Ground state of a quantum graph with one independent loop and six Dirichlet ends

The wires are AB, BC, CD, CF, DE, EG, FH, GH, GI, IJ, IK, BO, DO, EO, FO, GO, HO of length 1. On each, the Hamiltonian is −d²/dx². At an end marked O, ψ = 0. At the vertices A to K, ψ is continuous and its outgoing slopes add up to zero. Bound the lowest level λ₁.

Bounds are rounded outwards (lower ones down, upper ones up), and the tabulated energies are rounded up. Gaps come from the printed bounds.

The total length is 17, and cutting AB, GI, IJ or IK would isolate a part from O, so rearrangement onto an interval with one free end gives λ₁ ≥ π²/1156 ≥ 0.00853.

The torsion function w solves −w″ = 1. Its vertex values, named after the vertices, obey Σ(own − neighbour's)/ℓ = Σℓ/2, summed over a vertex's wires, of lengths ℓ:

2A − 2B = 1
−2A + 6B − 2C = 3
−2B + 6C − 2D − 2F = 3
−2C + 6D − 2E = 3
−2D + 6E − 2G = 3
−2C + 6F − 2H = 3
−E + 4G − H − I = 2
−2F − 2G + 6H = 3
−2G + 6I − 2J − 2K = 3
−2I + 2J = 1
−2I + 2K = 1

So (A, B, C, D, E, F, G, H, I, J, K) = (354, 292, 336, 265, 273, 265, 368, 273, 678, 740, 740)/124.

wire | ℓ | w, with x from the first end | maximum | ∫w | ∫w²
AB | 1 | 177/62 − x²/2 | 2.855 at A | 2.6882 | 7.25
BC | 1 | 73/31 + 53x/62 − x²/2 | 2.720 at x = 53/62 | 2.6156 | 6.85
CD | 1 | 84/31 − 9x/124 − x²/2 | 84/31 at C | 2.5067 | 6.31
CF | 1 | 84/31 − 9x/124 − x²/2 | 84/31 at C | 2.5067 | 6.31
DE | 1 | 265/124 + 35x/62 − x²/2 | 2.296 at x = 35/62 | 2.2527 | 5.08
EG | 1 | 273/124 + 157x/124 − x²/2 | 92/31 at G | 2.6680 | 7.17
FH | 1 | 265/124 + 35x/62 − x²/2 | 2.296 at x = 35/62 | 2.2527 | 5.08
GH | 1 | 92/31 − 33x/124 − x²/2 | 92/31 at G | 2.6680 | 7.17
GI | 1 | 92/31 + 3x − x²/2 | 5.468 at I | 4.3011 | 19.02
IJ | 1 | 339/62 + x − x²/2 | 185/31 at J | 5.8011 | 33.67
IK | 1 | 339/62 + x − x²/2 | 185/31 at K | 5.8011 | 33.67
BO | 1 | 73/31 − 115x/62 − x²/2 | 73/31 at B | 1.2608 | 2.05
DO | 1 | 265/124 − 203x/124 − x²/2 | 2.137 at D | 1.1519 | 1.71
EO | 1 | 273/124 − 211x/124 − x²/2 | 2.202 at E | 1.1841 | 1.81
FO | 1 | 265/124 − 203x/124 − x²/2 | 2.137 at F | 1.1519 | 1.71
GO | 1 | 92/31 − 153x/62 − x²/2 | 92/31 at G | 1.5672 | 3.19
HO | 1 | 273/124 − 211x/124 − x²/2 | 2.202 at H | 1.1841 | 1.81

For a positive function, the least value of −w″/w is a lower bound (Barta), so λ₁ ≥ 1/max w ≥ 0.1675. As a trial state, w gives λ₁ ≤ ∫w/∫w² ≈ 43.562/149.86, at most 0.2907.

A bound on λ₂ comes from the trace of the Green function. Between vertices it is the inverse R of the conductance matrix, and 496R has the lower triangle

A: 816
B: 320 320
C: 144 144 288
D: 56 56 112 233
E: 24 24 48 91 225
F: 56 56 112 47 29 233
G: 16 16 32 40 88 40 224
H: 24 24 48 29 39 91 88 225
I: 16 16 32 40 88 40 224 88 720
J: 16 16 32 40 88 40 224 88 720 1216
K: 16 16 32 40 88 40 224 88 720 720 1216

Setting ψ = 0 at all vertices lowers no level, and reduces Σ1/λₙ by T = Σℓ(Rᵤᵤ + Rᵤᵥ + Rᵥᵥ)/3 = (1456 + 752 + 633 + 633 + 549 + 537 + 549 + 537 + 1168 + 2656 + 2656 + 320 + 233 + 225 + 233 + 224 + 225)/1488 = 6793/744. It leaves the lowest levels π² and π². So 1/λ₁ ≤ T + 1/π², or λ₁ ≥ 0.1083, and 1/λ₂ ≤ T + 2/π² − 1/0.2907, or λ₂ ≥ 0.169. That fails to clear 0.2907.

Grounding one more vertex (ψ = 0 there) gives a lowest level of at most λ₂. The new torsion function peaks at 201/34 for A, 117/20 for B, 17/3 for C, 5.601 for D, 5.107 for E, 5.601 for F, 3 for G, 5.107 for H, 41/15 for I, 2.776 for J and 2.776 for K. With I grounded it has A = 41/15, B = 67/30, C = 37/15, D = 11/6, E = 23/15, F = 11/6, G = 19/15, H = 23/15, J = 1/2, K = 1/2 and peaks at A, so Barta gives λ₂ ≥ 0.365.

The energy of w is 43.562/149.86 ≈ 0.29068, and its variance is 17/149.86 − 0.29068² ≈ 0.02894. Temple's bound is 0.29068 − 0.02894/(0.365 − 0.29068), which leaves nothing. Each further step solves −v″ = w and replaces w by v. The table gives its energy and variance, and Temple's bound both with λ₂ ≥ 0.365 and with λ₂ ≥ 0.521, which an exact count of levels proves.

step | upper | variance | lower, with 0.365 | with 0.521 | smaller gap/upper | time so far
1 | 0.2907 | 0.02894 | no bound | 0.1650 | 43% | <1 ms
2 | 0.24766 | 0.00336 | 0.2190 | 0.2353 | 5.0% | 2 ms
3 | 0.23857 | 0.000679 | 0.2331 | 0.2361 | 1.0% | 4 ms
4 | 0.236691 | 0.000138 | 0.23561 | 0.23620 | 0.21% | 7 ms

With the bound on λ₂ at 2.20 times the last energy, this converges slowly. On a wire of length ℓ, a solution of energy k² is fixed by its end values, which allows an exact count. The number of levels below k² is Σ⌊kℓ/π⌋ plus the number of negative Gaussian pivots of the vertex matrix with diagonal Σ cot kℓ and off-diagonals −1/sin kℓ.

Here every kℓ is below π, so only the pivots count.

k | pivots, A to K | count
0.486 | 1.89, 3.26, 4.27, 4.61, 4.68, 4.30, 6.58, 3.84, 4.84, 0.947, 5.9×10⁻⁵ | 0
0.4861 | 1.89, 3.26, 4.27, 4.60, 4.68, 4.30, 6.58, 3.84, 4.84, 0.946, −0.00045 | 1

The count alone gives 0.236196 ≤ λ₁ ≤ 0.236294. The iteration's best lower bound is sharper, so in all 0.23620 ≤ λ₁ ≤ 0.236294.